Limits on short-range order in an alloy on the tetragonal lattice of chains

The infinite tetragonal lattice of chains consists of the integer points (x, y, z), with metric R² = 3x² + 3y² + z². A fraction θ of the sites hold solute atoms (n = 1), and the rest host atoms (n = 0). Each symmetry class of pairs has a mean P = ⟨nᵢnⱼ⟩ and a Warren–Cowley parameter α = (P − θ²)/(θ − θ²).

class | R² | example | pairs per site
1 | 1 | (0,0,0) to (0,0,1) | 1
2 | 3 | (0,0,0) to (1,0,0) | 2
3′ | 4 | (0,0,0) to (0,0,2), Δz = ±2 | 1
4 | 6 | (0,0,0) to (1,1,0) | 2

Bound α₄ from both sides, over all arrangements with (θ, α₁, α₂, α₃′) = (1/5, 0.5, 0.15, 0.4), (1/4, 0.25, 0.5, −0.1), (1/2, −0.3, −1, 0.35) or (1/3, −0.1, −0.2, −0.2).

An inequality that holds in every state of a small cluster can be averaged over all the cluster's symmetry images. That makes it a linear constraint on the moments (θ, P₁, P₂, P₃′, P₄) in any configuration, periodic or not. Below, a, b, c, … are the values on a cluster's sites, in order, and brackets give the classes of their pairs. Coexisting domains of periodic structures attain any weighted mean of their moments.

For (1/5, 0.5, 0.15, 0.4), P = (1 + 4α)/25.
Trivially P₁ ≥ 0, so α₁ ≥ −1/4. Let I be the pure host, with moments (0, 0, 0, 0, 0). Let II be solute atoms only where y − z ≡ 0 mod 3 (3-site cell, space group P2/m), with moments (1/3, 0, 1/6, 0, 0). The mixture (2/5) I + (3/5) II attains it.
On the pair a (0,0,0), b (0,0,1) [in class 1], L₁ = ⟨b(1−a)⟩ = θ − P₁ ≥ 0.
P₁ = θ − L₁ ≤ 1/5, so α₁ ≤ 1. Let III be the pure solute, with moments (1, 1, 1, 1, 1). The mixture (4/5) I + (1/5) III attains it.

Now fix α₁ = 0.5, so that P₁ = 3/25.
Trivially P₂ ≥ 0, so α₂ ≥ −1/4. Let IV be solute atoms only at (0,0,−1), (0,0,0), (1,0,1), with periods (2,0,0), (0,2,0), (1,1,3) (12-site cell, space group I-4m2), with moments (1/4, 1/12, 0, 0, 0). Let V be solute atoms only where x + y ≡ 0 mod 2 (2-site cell, space group P4/mmm), with moments (1/2, 1/2, 0, 1/2, 1/2). The mixture (9/25) I + (12/25) IV + (4/25) V attains it.
On (0,0,0), (1,0,0) [in class 2], L₂ = ⟨b(1−a)⟩ = θ − P₂ ≥ 0.
P₂ = θ − L₂ ≤ 1/5, so α₂ ≤ 1. Let VI be solute atoms only where z ≡ 0 mod 2 (2-site cell, space group P4/mmm), with moments (1/2, 0, 1/2, 1/2, 1/2). The mixture (18/25) I + (4/25) VI + (3/25) III attains it.

Now fix α₂ = 0.15, so that P₁ = 3/25 and P₂ = 8/125.
On the straight row a (0,0,0), b (0,0,1), c (0,0,2) [ab, bc in class 1; ac in 3′], the integer N = a−b+c has ⟨N⟩ = θ and ⟨N²⟩ = 3θ − 4P₁ + 2P₃′, so N(N−1) ≥ 0 gives L₃ = θ − 2P₁ + P₃′ ≥ 0.
P₃′ = 2P₁ + L₃ − θ ≥ 1/25, so α₃′ ≥ 0. Let VII be solute atoms only where 2x + 2y + z ≡ 0, 1 mod 4 (4-site cell, space group I4/mmm), with moments (1/2, 1/4, 0, 0, 1/2). Let VIII be solute atoms only where z ≡ 0, 1 mod 4 (4-site cell, space group P4/mmm), with moments (1/2, 1/4, 1/2, 0, 1/2). The mixture (16/25) I + (34/125) VII + (6/125) VIII + (1/25) III attains it.
On (0,0,0), (0,0,2) [in class 3′], L₄ = ⟨b(1−a)⟩ = θ − P₃′ ≥ 0.
P₃′ = θ − L₄ ≤ 1/5, so α₃′ ≤ 1. Let IX be solute atoms only where x + y + z ≡ 0 mod 2 (2-site cell, space group I4/mmm), with moments (1/2, 0, 0, 1/2, 1/2). The mixture (83/125) I + (4/25) IX + (14/125) V + (8/125) III attains it.

Now fix α₃′ = 0.4, so that P₁ = 3/25, P₂ = 8/125 and P₃′ = 13/125.
Trivially P₄ ≥ 0, so α₄ ≥ −1/4. Let X be solute atoms only where y + z ≡ 0 mod 2 (2-site cell, space group Cmmm), with moments (1/2, 0, 1/4, 1/2, 0). Let XI be solute atoms only where 2y + z ≡ 0, 1 mod 4 (4-site cell, space group Cmmm), with moments (1/2, 1/4, 1/4, 0, 0). Let XII be solute atoms only where y ≡ 0 mod 2 (2-site cell, space group Pmmm), with moments (1/2, 1/2, 1/4, 1/2, 0). The mixture (57/125) I + (36/125) IV + (1/25) X + (6/125) XI + (21/125) XII attains it.
On (0,0,0), (1,1,0) [in class 4], L₅ = ⟨a(1−b)⟩ = θ − P₄ ≥ 0.
P₄ = θ − L₅ ≤ 1/5, so α₄ ≤ 1. The mixture (83/125) I + (8/125) IX + (24/125) VII + (2/125) V + (8/125) III attains it. These bounds on α₄ span 100% of a lone pair's range, −1/4 to 1.

For (1/4, 0.25, 0.5, −0.1), P = (1 + 3α)/16, so P₁ = 7/64, P₂ = 5/32 and P₃′ = 7/160.
On (0,0,0), (1,0,0), (0,1,0) [ab, ac in 2; bc in 4], (b+c−a)(b+c−a−1) ≥ 0 gives L₆ = θ − 2P₂ + P₄ ≥ 0.
P₄ = 2P₂ + L₆ − θ ≥ 1/16, so α₄ ≥ 0. Let XIII be solute atoms only where z ≡ 0 mod 3 (3-site cell, space group P4/mmm), with moments (1/3, 0, 1/3, 0, 1/3). The mixture (39/80) I + (9/80) XIII + (3/80) X + (27/80) XI + (1/40) III attains it.
P₄ = θ − L₅ ≤ 1/4, so α₄ ≤ 1. The mixture (1/2) I + (3/40) VI + (7/40) VII + (19/80) VIII + (1/80) V attains it. These bounds on α₄ span 75% of a lone pair's range, −1/3 to 1.

For (1/2, −0.3, −1, 0.35), P = (1 + α)/4, so P₁ = 7/40, P₂ = 0 and P₃′ = 27/80.
On the sites of L₆, (a+b+c−1)(a+b+c−2) ≥ 0 gives L₇ = 1 − 3θ + 2P₂ + P₄ ≥ 0.
P₄ = 3θ + L₇ − 1 − 2P₂ ≥ 1/2, so α₄ ≥ 1. The mixture (39/80) IX + (13/40) VII + (3/16) V attains it.
P₄ = θ − L₅ ≤ 1/2, so α₄ ≤ 1. The mixture (39/80) IX + (13/40) VII + (3/16) V attains it. That forces α₄ = 1.

For (1/3, −0.1, −0.2, −0.2), P = (1 + 2α)/9, so P₁ = 4/45, P₂ = 1/15 and P₃′ = 1/15.
On the square a (0,0,0), b (1,0,0), c (0,1,0), d (1,1,0) [ab, ac, bd, cd in 2; ad, bc in 4], N = a+b+c+d has ⟨N⟩ = 4θ and ⟨N²⟩ = 4θ + 8P₂ + 4P₄, so (N−1)(N−2) ≥ 0 gives L₈ = 1 − 4θ + 4P₂ + 2P₄ ≥ 0.
P₄ = (4θ + L₈ − 1 − 4P₂)/2 ≥ 1/30, so α₄ ≥ −7/20. Let XIV be solute atoms only where x − y + z ≡ 0 mod 3 (3-site cell, space group C2/m), with moments (1/3, 0, 0, 0, 1/6). The mixture (44/75) IV + (3/25) XIV + (2/75) IX + (8/75) X + (4/25) XI attains it.
P₄ = θ − L₅ ≤ 1/3, so α₄ ≤ 1. Let XV be solute atoms only where 3x + 3y + 2z ≡ 0, 1 mod 6 (6-site cell, space group P4/nmm), with moments (1/3, 0, 0, 0, 1/3). The mixture (11/45) I + (4/15) XV + (2/15) VI + (16/45) VII attains it. These bounds on α₄ span 90% of a lone pair's range, −1/2 to 1.

The searches whose results were kept took 0.03 s, with candidate clusters and inequalities already listed.